A one-dimensional cluster A₂B₂C with contact forces

The real line holds two bosons A of mass 1, two bosons B of mass 5 and one particle C of mass 1. H = Σpᵢ²/2mᵢ + Σgᵢⱼδ(xᵢ − xⱼ) over ten pairs (ħ = 1), where g(AA) = 1, g(AB) = −2, g(AC) = 1, g(BB) = −4 and g(BC) = −3. Is A₂B₂C stable, and where is the bottom E of its spectrum?

Decimal bounds, including those on the margin of stability, are rounded outwards (lower ones down, upper ones up). Percentages come from the printed bounds.

A pair of reduced mass μ has the cusp exp(−κ|x|), with κ = −μg: κ(AA) = −1 × 1/2 = −1/2, κ(AB) = 2 × 5/6 = 5/3, κ(AC) = −1 × 1/2 = −1/2, κ(BB) = 4 × 5/2 = 10 and κ(BC) = 3 × 5/6 = 5/2. So AB is bound at −½ × 5/3 × 2 = −5/3, B₂ is bound at −½ × 10 × 4 = −20 and BC is bound at −½ × 5/2 × 3 = −15/4.

Hall–Post: the internal kinetic energy is the sum of the pairs' relative ones with weights (mᵢ + mⱼ)/13, and each weight divides that pair's energy. Dropping the AA and AC repulsion leaves E ≥ −4 × (5/3)/(6/13) − 20/(10/13) − 2 × (15/4)/(6/13) = −2041/36 ≥ −56.6945.

Barta: E is at least the least Hψ/ψ of any positive ψ. The product ψ of the ten cusps cancels every δ, and decays in each gap at the rate a = Σκ of the pairs spanning it. With vᵢ = −∂ᵢ ln ψ/mᵢ, the 16 orderings up to reflection have
ordering | a | v | Hψ/ψ = −Σ½mv² | probability
AABBC | 7/3, 17/3, 89/6, 4 | −7/3, −10/3, −11/6, 13/6, 4 | −437/12 | 0.1868
AABCB | 7/3, 17/3, 89/6, 95/6 | −7/3, −10/3, −11/6, −1, 19/6 | −169/4 | 0.0472
AACBB | 7/3, 17/3, 35/3, 95/6 | −7/3, −10/3, −6, −5/6, 19/6 | −637/12 | 0.0600
ABABC | 7/3, 89/6, 89/6, 4 | −7/3, −5/2, 0, 13/6, 4 | −457/12 | 0.0714
ABACB | 7/3, 89/6, 89/6, 95/6 | −7/3, −5/2, 0, −1, 19/6 | −527/12 | 0.0180
ABBAC | 7/3, 89/6, 22/3, 4 | −7/3, −5/2, 3/2, 10/3, 4 | −1351/36 | 0.1443
ABBCA | 7/3, 89/6, 22/3, 7/3 | −7/3, −5/2, 3/2, 5, 7/3 | −1411/36 | 0.2474
ABCAB | 7/3, 89/6, 89/6, 95/6 | −7/3, −5/2, 0, −1, 19/6 | −527/12 | 0.0180
ABCBA | 7/3, 89/6, 89/6, 7/3 | −7/3, −5/2, 0, 5/2, 7/3 | −1321/36 | 0.0612
ACABB | 7/3, 22/3, 35/3, 95/6 | −7/3, −5, −13/3, −5/6, 19/6 | −617/12 | 0.0464
ACBAB | 7/3, 22/3, 89/6, 95/6 | −7/3, −5, −3/2, −1, 19/6 | −557/12 | 0.0365
BAABC | 95/6, 89/6, 89/6, 4 | −19/6, 1, 0, 13/6, 4 | −1631/36 | 0.0105
BAACB | 95/6, 89/6, 89/6, 95/6 | −19/6, 1, 0, −1, 19/6 | −1841/36 | 0.0027
BABAC | 95/6, 89/6, 22/3, 4 | −19/6, 1, 3/2, 10/3, 4 | −179/4 | 0.0213
BACAB | 95/6, 89/6, 89/6, 95/6 | −19/6, 1, 0, −1, 19/6 | −1841/36 | 0.0013
BBAAC | 95/6, 35/3, 22/3, 4 | −19/6, 5/6, 13/3, 10/3, 4 | −199/4 | 0.0270
The least value, in AACBB, proves E ≥ −637/12 ≥ −53.0834. The probabilities go as 1/Πa, halved for ABCBA and BACAB with no separate mirror image, and averaging with their unrounded values gives E ≤ −40.6961.

The v need not be a gradient. Squaring ∂ᵢ + mᵢvᵢ proves E ≥ −max Σ½mv² whenever the separation speeds of two neighbours, before and after their exchange, add up to at least −2g: −2 for AA, 4 for AB, −2 for AC, 8 for BB and 6 for BC. The optimum rounds to this, with v reversed and negated in mirror images.
ordering | v | Σ½mv²
AABBC | −2.33, −3.33, −1.94, 2.06, 5.09 | 41.23095
AABCB | −2.15, −3.15, −2.04, 0.1, 3.07 | 41.24375
AACBB | −1.64, −2.64, −4.94, −1.08, 2.92 | 41.2634
ABABC | −2.83, −2.48, 0.13, 2.08, 4.7 | 41.2499
ABACB | −2.62, −2.48, 0.41, −0.39, 2.99 | 41.31855
ABBAC | −3.08, −2.47, 1.53, 3.58, 4.23 | 41.20235
ABBCA | −3.13, −2.43, 1.57, 5.02, 2.37 | 41.2316
ABCAB | −2.58, −2.47, 0.58, −0.62, 2.99 | 41.2911
ABCBA | −2.94, −2.55, 0, 2.55, 2.94 | 41.1561
ACABB | −1.7, −4.06, −3.76, −1.05, 2.95 | 41.2681
ACBAB | −2.04, −4.55, −1.6, −0.31, 2.99 | 41.23035
BAABC | −2.95, 0.7, −0.3, 2.02, 4.26 | 41.32105
BAACB | −2.85, 1.01, 0.01, −0.93, 2.83 | 41.27105
BABAC | −3.02, 0.37, 1.56, 3.24, 3.75 | 41.2335
BACAB | −2.83, 1.06, 0, −1.06, 2.83 | 41.1681
BBAAC | −2.98, 1.02, 3.83, 2.83, 3.19 | 41.22895
In ABBCA, for instance, AB has 0.7 + 3.3 = 4 with BABCA, BB has 2 × 4 = 8, BC has 3.45 + 2.55 = 6 with ABCBA and CA has −2.65 + 0.65 = −2 with ABBAC. Hence E ≥ −41.32105.

For an upper bound, let the rate in a gap depend freely on the two groups that it separates: a = 2.6 for A–AB₂C, 15.4 for B–A₂BC, 4.4 for C–A₂B₂, 5.7 for A₂–B₂C, 15.1 for AB–ABC, 7.5 for AC–AB₂, 10.9 for B₂–A₂C and 15.1 for BC–A₂B.
ordering | probability, rounded to sum to 1 | v | Σ½mv² | contacts Σga
AABBC | 0.1800 | −2.6, −3.1, −1.88, 2.14, 4.4 | 38.15 | 2.6 − 11.4 − 60.4 − 13.2 = −82.4
AABCB | 0.0514 | −2.6, −3.1, −1.88, −0.3, 3.08 | 40.78 | 2.6 − 11.4 − 45.3 − 46.2 = −100.3
AACBB | 0.0712 | −2.6, −3.1, −5.2, −0.9, 3.08 | 47.45 | 2.6 + 5.7 − 32.7 − 61.6 = −86
ABABC | 0.0680 | −2.6, −2.5, 0, 2.14, 4.4 | 40.13 | −5.2 − 30.2 − 30.2 − 13.2 = −78.8
ABACB | 0.0194 | −2.6, −2.5, 0, −0.3, 3.08 | 42.77 | −5.2 − 30.2 + 15.1 − 46.2 = −66.5
ABBAC | 0.1368 | −2.6, −2.5, 1.52, 3.1, 4.4 | 39.27 | −5.2 − 60.4 − 15 + 4.4 = −76.2
ABBCA | 0.2315 | −2.6, −2.5, 1.52, 4.9, 2.6 | 40.17 | −5.2 − 60.4 − 22.5 + 2.6 = −85.5
ABCAB | 0.0194 | −2.6, −2.5, 0, −0.3, 3.08 | 42.77 | −5.2 − 45.3 + 15.1 − 30.8 = −66.2
ABCBA | 0.0575 | −2.6, −2.5, 0, 2.5, 2.6 | 38.01 | −5.2 − 45.3 − 45.3 − 5.2 = −101
ACABB | 0.0542 | −2.6, −4.9, −3.4, −0.9, 3.08 | 46.91 | 2.6 + 7.5 − 21.8 − 61.6 = −73.3
ACBAB | 0.0391 | −2.6, −4.9, −1.52, −0.3, 3.08 | 44.92 | 2.6 − 22.5 − 30.2 − 30.8 = −80.9
BAABC | 0.0115 | −3.08, 0.3, 0, 2.14, 4.4 | 44.89 | −30.8 + 15.1 − 30.2 − 13.2 = −59.1
BAACB | 0.0033 | −3.08, 0.3, 0, −0.3, 3.08 | 47.52 | −30.8 + 15.1 + 15.1 − 46.2 = −46.8
BABAC | 0.0231 | −3.08, 0.3, 1.52, 3.1, 4.4 | 44.02 | −30.8 − 30.2 − 15 + 4.4 = −71.6
BACAB | 0.0016 | −3.08, 0.3, 0, −0.3, 3.08 | 47.52 | −30.8 + 15.1 + 15.1 − 30.8 = −31.4
BBAAC | 0.0320 | −3.08, 0.9, 3.4, 3.1, 4.4 | 46.01 | −61.6 − 21.8 + 7.5 + 4.4 = −71.5
The unrounded entries give E ≤ −40.9087, and sums of 3, 8 and 24 such functions, with identical particles told apart and then symmetrized, give −40.9516, −41.0025 and −41.0323 (2.8 s).

Against E ≤ −41.0323, relative gaps are 38% for Hall–Post, 29% for Barta and 0.49% for the unrounded v, whose bound is −41.2353 (40 ms). Dropping the AA repulsion lowers that to −42.517. Dropping the AC repulsion lowers that to −44.548. Uncertified, the optimum's multipliers (and the trial state) give probability 0.215 (0.225) to ABBCA, 0.168 (0.174) to AABBC and 0.121 (0.132) to ABBAC, the trial state's three likeliest orderings, while ⟨δ⟩ is 1.10 (1.19) for AA, 2.51 (2.50) for AB, 1.45 (1.55) for AC, 10.68 (10.67) for BB and 3.95 (3.95) for BC.

The same bound on the fragments gives thresholds of at least −37.9007 for A + AB₂C, at least −33.3416 for A₂ + B₂C, at least −31.0681 for C + A₂B₂, at least −26.2519 for AC + AB₂, −20 for B₂ + A₂C, at least −6.4571 for BC + A₂B, at least −6.3042 for AB + ABC and at least −5.1280 for B + A₂BC. So A₂B₂C is stable, by at least 3.1316, or about 7.6% of |E|.